Casimir bounds for Ni₄Mn₂ as a strip of 4 edge-sharing triangles

Sites 1, 2, 5, 6 are Ni²⁺ (s = 1); sites 3, 4 are Mn²⁺ (s = 5/2). H = Σ J Sᵢ·Sⱼ over 9 bonds (model values, cm⁻¹):
J = 12 on 1–2, 1–3, 2–4, 3–5, 4–6, 5–6
J = 8 on 2–3, 4–5
J = 1 on 3–4
Bound E₀, the lowest of its 2916 energies, by splitting H into solvable pieces.

Bounds are rounded outwards (lower ones down, upper ones up). Gaps, the slack and its shares come from the printed numbers.

If H is a sum of pieces, E₀ is at least the sum of their lowest eigenvalues. S(A) sums the spins on the sites A, so S(A)² = Σ s(s+1) + 2Σ Sᵢ·Sⱼ. Two such spins of sizes a and b, coupled to c (written a ⊗ b → c), have S(A)·S(B) = [c(c+1) − a(a+1) − b(b+1)]/2. Images are under (1 6)(2 5)(3 4).

Minimizing each bond, E₀ ≥ −2×12×1×(1 + 1) − 4×12×1×(5/2 + 1) − 2×8×1×(5/2 + 1) − (5/2)×(5/2 + 1) = −280.75. That would need S₃·S(1,2,4,5) = −3×3.5 − 8.75 = −19.25, below its minimum −16.25.

A star is a site with some of its neighbours. A linear program shares the couplings among stars:
  0.5 S₃·S(1,2,4,5) ≥ −0.5×(5/2)×(11/2 + 1) = −8.125; likewise S₄·S(2,3,5,6)
  4.5 S₂·S(1,3,4) ≥ −4.5×1×(6 + 1) = −31.5; likewise S₅·S(3,4,6)
  7.5 S₁·S(2,3) ≥ −7.5×1×(7/2 + 1) = −33.75; likewise S₆·S(4,5)
  3 S₂·S(3,4) ≥ −3×1×(5 + 1) = −18; likewise S₅·S(3,4)
  4 S₃·S(1,5) ≥ −4×2×(5/2 + 1) = −28; likewise S₄·S(2,6)
Pairs in several pieces get their full J: 7.5 + 4.5 = 12 on 1–2; 7.5 + 4 + 0.5 = 12 on 1–3; 4.5 + 3 + 0.5 = 8 on 2–3; 4.5 + 4 + 3 + 0.5 = 12 on 2–4; 2×0.5 = 1 on 3–4 (and pairs equivalent by symmetry). So E₀ ≥ −2×8.125 − 2×31.5 − 2×33.75 − 2×18 − 2×28 = −238.75. No weights do better: ⟨Sᵢ·Sⱼ⟩ = −1 on 1–2, 5–6; −3.5 on 1–3, 2–4, 3–5, 4–6; −2.5 on 2–3, 4–5; −6.75 on 3–4 obeys all such inequalities at this energy. But it makes S(2,3,4)² = 19.5 + 2×(−2.5 − 3.5 − 6.75) = −6, below its minimum 0.

Adding triangles:
  3.75 S(1,2,3)² ≥ 3.75×(1/2)×(3/2) = 2.8125; likewise S(4,5,6)²
  4.5 S₂·S(1,4) ≥ −4.5×1×(7/2 + 1) = −20.25; likewise S₅·S(3,6)
  0.25 S(2,3,4)² ≥ 0; likewise S(3,4,5)²
  4.5 S₃·S(1,5) ≥ −4.5×2×(5/2 + 1) = −31.5; likewise S₄·S(2,6)
  2.5 S₂·S₄ ≥ −2.5×1×(5/2 + 1) = −8.75; likewise S₃·S₅
Pairs in several pieces get their full J: 7.5 + 4.5 = 12 on 1–2, 1–3; 7.5 + 0.5 = 8 on 2–3; 2×4.5 + 2.5 + 0.5 = 12 on 2–4; 2×0.5 = 1 on 3–4 (and pairs equivalent by symmetry). Subtract the squares' s(s+1) terms, 15.5×2 + 8.5×8.75 = 105.375. So E₀ ≥ 2×2.8125 − 2×20.25 − 2×31.5 − 2×8.75 − 105.375 = −220.75. Bicliques such as S(1,4)·S(2,3) gain nothing.

S(A)², S(B)² and S(A)·S(B) commute, so mixed pieces are solvable too, bonded or not:
  1.7 S(3,4)·S(1,2,5,6) + 0.5 S(3,4)² + 1.3 S(1,2,5,6)² is least at 5 ⊗ 3 → 2: 1.7×(−18) + 0.5×30 + 1.3×12 = 0
  −1.9 S(1,3)·S(2,4,6) + 1.6 S(1,3)² + 1.25 S(2,4,6)² is least at 3/2 ⊗ 1/2 → 2: −1.9×0.75 + 1.6×3.75 + 1.25×0.75 = 5.5125 [2 images]
  5.7 S₂·S(1,3,4,5) + 0.95 S(1,3,4,5)² is least at 1 ⊗ 3 → 2: 5.7×(−4) + 0.95×12 = −11.4 [2 images]
  2.1 S₁·S(2,3) + 0.3 S(2,3)² is least at 1 ⊗ 7/2 → 5/2: 2.1×(−4.5) + 0.3×15.75 = −4.725 [2 images]
  0.6 S₁·S(3,6) + 0.1 S(3,6)² is least at 1 ⊗ 5/2 → 3/2: 0.6×(−3.5) + 0.1×8.75 = −1.225 [2 images]
  −7 S₂·S(5,6) + 1.75 S(5,6)² is least at 1 ⊗ 2 → 3: −7×2 + 1.75×6 = −3.5 [2 images]
  0.2 S₂·S₄ ≥ −0.2×1×(5/2 + 1) = −0.7; likewise S₃·S₅
Pairs in several pieces get their full J: 5.7 + 3.5 + 2.6 + 2.1 − 1.9 = 12 on 1–2; 3.2 + 2.5 + 2.1 + 1.9 + 1.7 + 0.6 = 12 on 1–3; 1.9 + 1.7 + 0.2 − 2×1.9 = 0 on 1–4; 2.6 + 2.5 + 1.9 − 7 = 0 on 1–5; 2.6 + 2×0.6 − 2×1.9 = 0 on 1–6; 5.7 + 1.9 + 1.7 + 0.6 − 1.9 = 8 on 2–3; 5.7 + 2.5 + 1.9 + 1.7 + 0.2 = 12 on 2–4; 2×5.7 + 2.6 − 2×7 = 0 on 2–5; 2×1.9 + 1 − 2×1.9 = 1 on 3–4 (and pairs equivalent by symmetry). Subtract the squares' s(s+1) terms, 11.3×8.75 + 25×2 = 148.875. So E₀ ≥ 2×5.5125 − 2×11.4 − 2×4.725 − 2×1.225 − 2×3.5 − 2×0.7 − 148.875 = −180.95.

Any state's mean energy bounds E₀ from above. A collinear state with 3, 4 down frustrates 1–2, 3–4, 5–6 and gives −4×30 − 2×20 + 6.25 + 2×12 = −129.75. In a coupled state Sᵢ acts as gᵢS(A) (projection theorem), with g = 1 at first. Joining A to B adds the energy K times the product S(A)·S(B), where K = Σ J gᵢgⱼ over the bonds between them:
  Align S(1,5) to 2: g = 1/2.
  S₄ with S₆, 5/2 ⊗ 1 → 3/2: product (3.75 − 8.75 − 2)/2 = −3.5, K = 12, energy −42; g scales by (8.75 − 3.5)/3.75 = 7/5 and −2/5.
  S(1,5) with S₃, 2 ⊗ 5/2 → 1/2: product (0.75 − 6 − 8.75)/2 = −7, K = 2×12×(1/2) = 12, energy −84; g scales by (6 − 7)/0.75 = −4/3 and 7/3.
  S(1,3,5) with S(4,6), 1/2 ⊗ 3/2 → 2: product (6 − 0.75 − 3.75)/2 = 0.75, K = 1×(7/5)×(7/3) + 8×(−2/3)×(7/5) + 12×(−2/3)×(−2/5) = −1, energy −0.75; g scales by (0.75 + 0.75)/6 = 1/4 and 3/4.
  S(1,3,4,5,6) with S₂, 2 ⊗ 1 → 1: product (2 − 6 − 2)/2 = −3, K = 12×(−1/6) + 8×(7/12) + 12×(21/20) = 229/15, energy −45.8.
So E₀ ≤ −42 − 84 − 0.75 − 45.8 = −172.55, with S = 1.

method | certified E₀ | relative gap to −177.14
9 bonds | ≥ −280.75 | 58%
+ 32 stars | ≥ −238.75 | 35%
+ 4 triangles | ≥ −220.75 | 25%
+ 3 bicliques | ≥ −220.75 | 25%
13 pieces as above | ≥ −180.95 | 2.2%
best mixed pieces found (<0.1 s) | ≥ −180.73 | 2.0%
SDP, ⟨O†O⟩ ≥ 0 for O linear in the spins (9 moments, <0.1 s) | ≥ −216.85 | 22%
SDP, O quadratic (75 moments, <0.1 s) | ≥ −177.62 | 0.27%
collinear | ≤ −129.75 | 27%
coupled | ≤ −172.55 | 2.6%
diagonalization (blocks ≤ 74, <0.1 s) | −177.15 to −177.14 | 0

Uncertified ⟨Sᵢ·Sⱼ⟩, averaged over images, in the ground state (coupled state in brackets): 0.48 (0.35) on 1–2, −3.49 (−3.50) on 1–3, −1.85 (−1.23) on 2–3, −3.28 (−3.33) on 2–4, 3.38 (2.45) on 3–4. The last split's slack, −177.14 + 180.95 = 3.81, divides among its pieces by how far their means in that state (from unrounded correlations) exceed their minima:
piece | mean | minimum | share with images
−1.9 S(1,3)·S(2,4,6) + 1.6 S(1,3)² + 1.25 S(2,4,6)² | 6.31 | 5.5125 | 42%
2.1 S₁·S(2,3) + 0.3 S(2,3)² | −4.21 | −4.725 | 27%
−7 S₂·S(5,6) + 1.75 S(5,6)² | −3.24 | −3.5 | 14%
0.6 S₁·S(3,6) + 0.1 S(3,6)² | −1.076 | −1.225 | 8%
1.7 S(3,4)·S(1,2,5,6) + 0.5 S(3,4)² + 1.3 S(1,2,5,6)² | 0.20 | 0 | 5%
0.2 S₂·S₄ | −0.655 | −0.7 | 2%
5.7 S₂·S(1,3,4,5) + 0.95 S(1,3,4,5)² | −11.370 | −11.4 | 2%

Diagonalization finds S = 1 for the ground state. It puts other total spins, led by 0, above −166.37, so at least 10.77 cm⁻¹ higher.